Foreseeing from small pieces where a 2-RDM bound needs help: 10 electrons in 8 orbitals of methyl isocyanate with its C1–N bond stretched to 2.25 Å

Methyl isocyanate (C₂H₃NO, SMILES CN=C=O, with its heavy atoms numbered from the left), with its C1–N bond stretched from 1.41 to 2.25 Å. Bond lengths in Å: N–C3 1.19; C3–O 1.16. We keep 10 electrons in 8 localized RHF/6-31G orbitals, and freeze the other 20. Filled in the mean field: 1 = σ(C3–O), 2 = sp(N), 3 = π(C3–O), 4 = π(N–C3), 5 = σ(C1–N–C3). Empty: 6 = σ*(C1–N), 7 = π*(N–C3–O), 8 = σ*(C3–O).

H = Σ h_pq E_pq + ½ Σ (pq|rs)(E_pq E_rs − δ_qr E_ps), where E_pq = a_p†a_q + b_p†b_q, and a and b annihilate up and down electrons. Our bounds are for this finite model, defined by these rounded integrals, with h_pq = h_qp, (pq|rs) = (qp|rs) = (rs|pq) and all others zero. Repulsion integrals under 15 were replaced by their mean field. All energies are in millihartree.
h11 = −5254, h22 = −4119, h33 = −3922, h44 = −4122, h55 = −3904, h66 = −2568, h77 = −3825, h88 = −3507, h12 = 2, h15 = 32, h16 = 16, h18 = 70, h25 = 131, h26 = 344, h28 = 44, h34 = −125, h37 = 104, h47 = −72, h56 = 647, h68 = 27
(11|11) = 905, (11|22) = 250, (11|33) = 656, (11|44) = 342, (11|55) = 303, (11|66) = 176, (11|77) = 510, (11|88) = 787, (22|22) = 674, (22|33) = 220, (22|44) = 510, (22|55) = 491, (22|66) = 378, (22|77) = 405, (22|88) = 258, (33|33) = 677, (33|44) = 284, (33|55) = 250, (33|66) = 160, (33|77) = 433, (33|88) = 614, (44|44) = 549, (44|55) = 468, (44|66) = 305, (44|77) = 476, (44|88) = 349, (55|55) = 493, (55|66) = 365, (55|77) = 406, (55|88) = 310, (66|66) = 551, (66|77) = 251, (66|88) = 180, (77|77) = 527, (77|88) = 506, (88|88) = 738
(13|13) = 78, (17|17) = 25, (18|18) = 176, (24|24) = 57, (25|25) = 66, (26|26) = 51, (27|27) = 34, (34|34) = 15, (37|37) = 96, (38|38) = 34, (45|45) = 21, (47|47) = 126, (56|56) = 83, (78|78) = 41
(11|16) = −16, (11|18) = −92, (11|25) = −41, (11|28) = −19, (11|34) = 35, (11|37) = 61, (11|47) = −116, (11|56) = −49, (22|18) = 31, (22|26) = −105, (22|28) = 26, (22|34) = −28, (22|37) = −63, (22|47) = 140, (22|56) = −91, (22|68) = −16, (33|18) = −128, (33|25) = −28, (33|28) = −16, (33|37) = 133, (33|47) = −80, (33|56) = −39, (44|18) = 52, (44|25) = −21, (44|26) = −72, (44|37) = −75, (44|47) = 74, (44|56) = −101, (55|18) = 44, (55|26) = −55, (55|37) = −60, (55|47) = 69, (55|56) = −86, (66|18) = 15, (66|25) = 63, (66|37) = −32, (66|47) = 66, (66|56) = 56, (77|18) = 35, (77|25) = −31, (77|26) = −50, (77|34) = 20, (77|37) = −35, (77|47) = −28, (77|56) = −83, (88|18) = −75, (88|25) = −40, (88|28) = −17, (88|34) = 31, (88|37) = 55, (88|47) = −110, (88|56) = −52
(13|38) = −23, (13|48) = 16, (13|78) = −44, (14|78) = −16, (17|38) = −23, (17|78) = 18, (18|34) = 22, (18|37) = −98, (18|47) = −17, (24|27) = 41, (24|46) = −15, (25|47) = 17, (26|47) = −37, (26|56) = 51, (34|37) = −16, (34|47) = −37, (37|56) = 15, (47|56) = −25, (48|78) = −19

We want to raise a lower bound on the energy E of the lowest singlet. In a large molecule, trying every condition would be too slow. Can small pieces of it, as in the method of increments, tell us which to add? The variational 2-RDM (two-electron reduced density matrix) lower bound, or bootstrap, is a semidefinite program. Its unknowns are the one- and two-body moments (expectation values), and it minimizes ⟨H⟩ under conditions that the true state meets. The moments that it finds, the minimizer, need not be those of any state. They can be taken real, and averaged over spin rotations and the changes of orbitals' signs that leave H unchanged. We start with the sum rules ⟨N⟩ = 10, ⟨E_pq N⟩ = 10⟨E_pq⟩ and ⟨S²⟩ = 0, and with ⟨O†O⟩ ≥ 0 for every O that removes two electrons (the P condition), adds two (Q) or moves one (G). At each step we try several further conditions, and keep the cheapest that gains at least nine tenths as much as the best.

For orbital 1, say, α1 = a1†a1, β1 = b1†b1, α1′ = 1 − α1, n1 = E11, m1 = 2 − n1, S1 is its spin, and s1 and d1 project on single and double occupation. A configuration lists the number of electrons in each orbital. The upper bound comes from a truncated configuration-interaction (CI) trial state, here multireference CISD (up to two electrons moved from 22222000, 22220200 or 22202020), at −24789.037. Its main configurations, with their weights rounded down, are 22222000 94.4%, 22202020 1.1%, 22220200 1.1%, 21221200 0.60%, 12122011 0.45%, 22022020 0.40%. We build several such states with the help of full CI, which is affordable here, and pick one with a small error. Full CI also guides the search, by showing how much is left to gain. Numbers are computed in floating point unless they are called proved. Proved bounds are rounded outwards. Unproved energies and gains can be off by 1 in their last digit, as we round them so that they add up. Working uses the printed numbers, an expectation value given without working uses the unrounded moments, and a 0 may be a small number rounded.

We group each empty orbital with the filled one with which it has the largest exchange integral (pq|pq), which gives {1,8}, {2}, {3}, {4,7} and {5,6}. A piece is a few of these groups, with the other orbitals frozen at their mean-field occupations. P, Q and G are exact for two electrons or two holes, so the error starts with pairs of groups. We compare them with the lowest singlet of each such piece that has two to four empty orbitals.
piece | filled orbitals | largest integral that excites both | gap
{1,4,7,8} | σ(C3–O) and π(N–C3) | (18|47) = −17 | 0.554
{1,5,6,8} | σ(C3–O) and σ(C1–N–C3) | none | 0.025
{4,5,6,7} | π(N–C3) and σ(C1–N–C3) | (47|56) = −25 | 0.502
If these errors simply added, the whole bound's would be 1.081.

Step 1. P, Q and G give −24799.780, which leaves a gap of 10.743. We show a few of the moments, rounded, in units of 10⁻⁴. We mostly pick ones that differ a lot from the trial state's, or that a test below depends on.
moment | meaning | trial state | minimizer
d8 | σ*(C3–O) doubly occupied | 26 | 45
n6 | electrons in σ*(C1–N) | 497 | 769
m3n6 | holes in π(C3–O) times electrons in σ*(C1–N) | 21 | 442
n6n7 | electrons in σ*(C1–N) times electrons in π*(N–C3–O) | 78 | 676
S3·S8 | spin correlation of π(C3–O) and σ*(C3–O) | 10 | 25
E74² | a pair from π(N–C3) to π*(N–C3–O) | −2144 | −2516
E71E83 | electrons from σ(C3–O) to π*(N–C3–O) and from π(C3–O) to σ*(C3–O) | −256 | −22
Against the trial state, the minimizer changes the terms of H that move no electrons by +17.73. Among the others, it saves most on moving two electrons from σ(C3–O) and π(C3–O) to π*(N–C3–O) and σ*(C3–O) (−4.87), then a pair from π(N–C3) to π*(N–C3–O) (−4.69), then a pair from π(C3–O) to π*(N–C3–O) (−2.80).
With K = n6 + n7 + n8 electrons excited, ⟨K(K − 1)⟩/⟨K⟩ would be 1 for double excitations alone. It is 0.99 in the trial state and 2.10 in the minimizer, whose excitations come in larger bunches.

To find the numbered tests, we scan thousands of simple inequalities at the minimizer, and pick a few that it breaks, favouring short ones with a large estimated gain.

(1) The spin of π(C3–O) can couple to σ*(C3–O) only while that holds one electron, and S3·S8 is −¾ in a singlet and ¼ in a triplet. So S3·S8 ≤ ¼ s8.
⟨¼ s8 − S3·S8⟩ = ¼(46) − 25 = −13.5, which is impossible. The trial state gives 2.1.

(2) W = S1·S8 − S3·S8 vanishes unless σ*(C3–O) has an unpaired electron. If only orbital 1 has one too, W ≥ −¾, and if only 3 has, W ≥ −¼. If both have, W is 0 in the quartet and ±½√3 in the doublets. So, rounding down, W ≥ −⅞ s8.
⟨⅞ s8 + S1·S8 − S3·S8⟩ = ⅞(46) + (−39) − 25 = −23.75, which is impossible. The trial state gives 1.

Erdahl's T1 condition is ⟨O†O + OO†⟩ ≥ 0 for any sum O of products of three annihilators. The three-body terms cancel. T2 is like T1, but for products of a creator followed by two annihilators. Braces limit O to some orbitals. Doublet or quartet limits O to that spin. We can ask that a few orbitals have a positive reduced density matrix, with only the electron numbers and spins that the other orbitals can complete. Its higher moments are new unknowns, shared with any other condition on those orbitals.
A condition's cost is its number of Lagrange multipliers: one for an equation or inequality, and r(r + 1)/2 for each spin block with r rows, which makes 6304 for P, Q and G. Its gain is the rise in the bound when we add it and solve again. Its gain in its piece is defined in the same way, for the piece made of its own orbitals, with the conditions kept so far that lie there.
condition | cost | gain in its piece | gain
T1 on {4,5,6,7} | 220 | 0.325 | 0.000
quartet T2 on {1,4,7,8} | 300 | 0.530 | 0.557
quartet T2 on {1,5,6,8} | 300 | 0.012 | 0.170
density matrix of {1,4,7,8} | 902 | 0.554 | 1.315
density matrix of {1,5,6,8} | 902 | 0.025 | 0.251
density matrix of {4,5,6,7} | 902 | 0.502 | 2.303
We keep the density matrix of {4,5,6,7}, and the gap falls to 8.440.

Step 2.
moment | meaning | trial state | minimizer
d8 | σ*(C3–O) doubly occupied | 26 | 41
n6 | electrons in σ*(C1–N) | 497 | 747
m3n6 | holes in π(C3–O) times electrons in σ*(C1–N) | 21 | 370
m3n8 | holes in π(C3–O) times electrons in σ*(C3–O) | 57 | 150
E71E83 | electrons from σ(C3–O) to π*(N–C3–O) and from π(C3–O) to σ*(C3–O) | −256 | −107
⟨K(K − 1)⟩/⟨K⟩ is 1.71, against 0.99 in the trial state.

The negative eigenvalues of the whole T1 matrix, over spin orbitals, add up to −1114 in those units, with most weight on products of the orbitals 367 (10%), 138 (9%), 158 (9%) and 366 (8%). Those of T2 add up to −7027, led by 3†47 (3%), 6†18 (2%), 4†36 (2%) and 3†37 (2%).

(3) X = α1′ + β3′ − α8 takes integer values, so X(X − 1) ≥ 0.
⟨½X(X − 1)⟩ = ⟨α8 + α1′β3′ − α1′α8 − β3′α8⟩ = 65 + 27 − 57 − 46 = −11, which is impossible. The trial state gives 3.3.

(4) The spin of σ*(C3–O) can't pair fully with σ(C3–O) and π*(N–C3–O) at once. They have spin j ≤ 1, and its product with a spin ½ is at least −(j + 1)/2. So S8·(S1 + S7) ≥ −s8.
⟨s8 + S1·S8 + S7·S8⟩ = 46 + (−37) + (−24) = −15, which is impossible. The trial state gives 2.2.

T2′ extends T2 by letting each of its two squares add its own single annihilators, on any of the same orbitals, to O.
condition | cost | gain in its piece | gain
T1 on {4,5,6,7} | 220 | 0.000 | 0.000
quartet T2 on {1,5,6,8} | 300 | 0.012 | 0.216
T1 on {1,2,5,6,8} | 875 | 0.018 | 0.451
density matrix of {1,4,7,8} | 902 | 0.554 | 0.816
density matrix of {1,5,6,8} | 902 | 0.025 | 0.260
quartet T2 on {1,2,5,6,8} | 1275 | 0.023 | 0.359
T2′ on {1,4,7,8} | 2928 | 0.554 | 0.469
T2′ on {4,5,6,7} | 2928 | 0.000 | 0.000
We keep the density matrix of {1,4,7,8}, and the gap falls to 7.624.

Step 3.
moment | meaning | trial state | minimizer
n6 | electrons in σ*(C1–N) | 497 | 727
m1n8 | holes in σ(C3–O) times electrons in σ*(C3–O) | 141 | 171
m3n6 | holes in π(C3–O) times electrons in σ*(C1–N) | 21 | 366
n6n8 | electrons in σ*(C1–N) times electrons in σ*(C3–O) | 3 | 230
E73² | a pair from π(C3–O) to π*(N–C3–O) | −1259 | −1598
⟨K(K − 1)⟩/⟨K⟩ is 1.68, against 0.99 in the trial state.

(5) X = α1′ + β6 − α8 takes integer values, so X(X − 1) ≥ 0.
⟨½X(X − 1)⟩ = ⟨α8 + α1′β6 − α1′α8 − β6α8⟩ = 66 + 17 − 55 − 63 = −35, which is impossible. The trial state gives 4.4.

From here on, if no candidate gains much, we also try T2′ on one or two pieces of three groups, which we pick by an estimate on the whole molecule.
condition | cost | gain in its piece | gain
T1 on {1,5,6,8} | 220 | 0.012 | 0.081
T1 on {3,4,5,6,7} | 875 | 0.081 | 0.357
quartet T2 on {1,2,4,7,8} | 1275 | 0.001 | 0.007
T2′ on {1,4,7,8} | 2928 | 0.000 | 0.000
T2′ on {4,5,6,7} | 2928 | 0.000 | 0.000
T2′ on {1,3,4,7,8} | 10455 | 0.337 | 2.056
T2′ on {2,4,5,6,7} | 10455 | 0.598 | 2.237
The last addition has cut the gain of T2′ on {1,4,7,8} from 0.469 to 0.000. We keep T2′ on {2,4,5,6,7}, and the gap falls to 5.387.

Step 4.
moment | meaning | trial state | minimizer
m3n6 | holes in π(C3–O) times electrons in σ*(C1–N) | 21 | 278
m3n8 | holes in π(C3–O) times electrons in σ*(C3–O) | 57 | 146
n6n8 | electrons in σ*(C1–N) times electrons in σ*(C3–O) | 3 | 227
S3·S8 | spin correlation of π(C3–O) and σ*(C3–O) | 10 | 23
E73² | a pair from π(C3–O) to π*(N–C3–O) | −1259 | −1515
Against the trial state, the minimizer changes the terms of H that move no electrons by +14.51. Among the others, it saves most on moving a pair from π(C3–O) to π*(N–C3–O) (−2.46), then an electron from π(C3–O) to π*(N–C3–O) (−2.36), then two electrons from σ(C3–O) and π(C3–O) to π*(N–C3–O) and σ*(C3–O) (−1.94).
⟨K(K − 1)⟩/⟨K⟩ is 1.46, against 0.99 in the trial state.

The negative eigenvalues of T1 add up to −815, led by 367 (18%), 158 (15%), 138 (7%) and 366 (6%). Those of T2 add up to −4338, led by 6†18 (5%), 6†58 (4%), 8†67 (3%) and 3†47 (3%).

(6) This tests the spins and occupations of σ(C3–O), π(C3–O) and σ*(C3–O) with the T1 operators u = a1b3a8 and v = a1a3b8, writing (u,v) for ⟨u†v + vu†⟩.
(u,u) = ⟨α1β3α8 + α1′β3′α8′⟩ = ⟨α8 + α1′β3′ − α1′α8 − β3′α8⟩ = 65 + 27 − 54 − 44 = −6, which is already impossible
(v,v) = ⟨α1α3β8 + α1′α3′β8′⟩ = ⟨β8 + α1′α3′ − α1′β8 − α3′β8⟩ = 65 + 17 − 30 − 44 = 8
(u,v) = ⟨−a3†b8†b3a8⟩ = 15
For O = 2u − v, (O,O) = 4(−6) + 8 − 4(15) = −76, which is impossible. The trial state gives 1.1.

condition | cost | gain in its piece | gain
T1 on {1,4,7,8} | 220 | 0.000 | 0.000
quartet T2 on {4,5,6,7} | 300 | 0.000 | 0.000
T1 on {1,3,4,7,8} | 875 | 0.168 | 1.012
T1 on {2,4,5,6,7} | 875 | 0.005 | 0.052
density matrix of {1,5,6,8} | 902 | 0.025 | 0.419
T2′ on {1,3,4,7,8} | 10455 | 0.337 | 1.354
T2′ on {1,4,5,6,7,8} | 30201 | 0.163 | 0.335
We keep T2′ on {1,3,4,7,8}, and the gap falls to 4.033.

Step 5.
moment | meaning | trial state | minimizer
m1n8 | holes in σ(C3–O) times electrons in σ*(C3–O) | 141 | 159
m3n6 | holes in π(C3–O) times electrons in σ*(C1–N) | 21 | 188
n6n8 | electrons in σ*(C1–N) times electrons in σ*(C3–O) | 3 | 147
E65 | an electron from σ(C1–N–C3) to σ*(C1–N) | 699 | 835
E73² | a pair from π(C3–O) to π*(N–C3–O) | −1259 | −1496
⟨K(K − 1)⟩/⟨K⟩ is 1.28, against 0.99 in the trial state.

(7) X = α1′ + β1′ + β6 − α8 − β8 takes integer values, so X(X − 1) ≥ 0.
⟨½X(X − 1)⟩ = ⟨α8 + β8 + α1′β1′ + α1′β6 + β1′β6 − α1′α8 − β1′α8 − α1′β8 − β1′β8 − β6α8 − β6β8 + α8β8⟩ = 59 + 59 + 27 + 9 + 11 − 52 − 28 − 28 − 52 − 36 − 37 + 30 = −38, which is impossible. The trial state gives 9.

condition | cost | gain in its piece | gain
T1 on {1,5,6,8} | 220 | 0.012 | 0.068
quartet T2 on {4,5,6,7} | 300 | 0.000 | 0.000
T1 on {1,3,4,7,8} | 875 | 0.000 | 0.038
T1 on {1,3,5,6,8} | 875 | 0.028 | 0.078
quartet T2 on {2,4,5,6,7} | 1275 | 0.000 | 0.000
T2′ on {1,4,7,8} | 2928 | 0.000 | 0.000
T2′ on {1,2,5,6,8} | 10455 | 0.050 | 0.236
T2′ on {1,3,5,6,8} | 10455 | 0.067 | 0.156
T2′ on {3,4,5,6,7} | 10455 | 0.435 | 0.025
We keep T2′ on {1,2,5,6,8}, and the gap falls to 3.797.

In one more step we solve with 8 conditions, but the one that we would keep narrows the gap by under 1%. We stop without it.

At three of the five steps, a condition with the largest gain in its piece also gained most in the whole. But at one of those steps it shared that largest gain with one that did worse in the whole. These five additions cost 33169. Leaving out each addition in turn would lose 0.022, 0.004, 1.480, 1.150 and 0.236. For comparison, P, Q and G would leave 5.308 with all of T1 at a cost of 15792, or 2.025 with all of T2′ at a cost of 164856.

For the conditions that we kept, the Lagrange multipliers write H as a constant plus terms with nonnegative expectation values (a sum-of-squares certificate, too long to print). Rounding them and the trial state, checking in exact arithmetic and rounding the result outwards proves −24792.835 ≤ E ≤ −24789.037.
Evaluating the certificate in the trial state shows where the remaining gap is, rounded so as to add up: 0.074 in P, 0.436 in Q, 1.647 in G, 0.035 in the density matrix of {4,5,6,7}, 0.016 in the density matrix of {1,4,7,8}, 0.766 in T2′ on {2,4,5,6,7}, 0.676 in T2′ on {1,3,4,7,8} and 0.147 in T2′ on {1,2,5,6,8}. Full CI gives −24790.857, so 1.820 of the gap is the trial state's own error.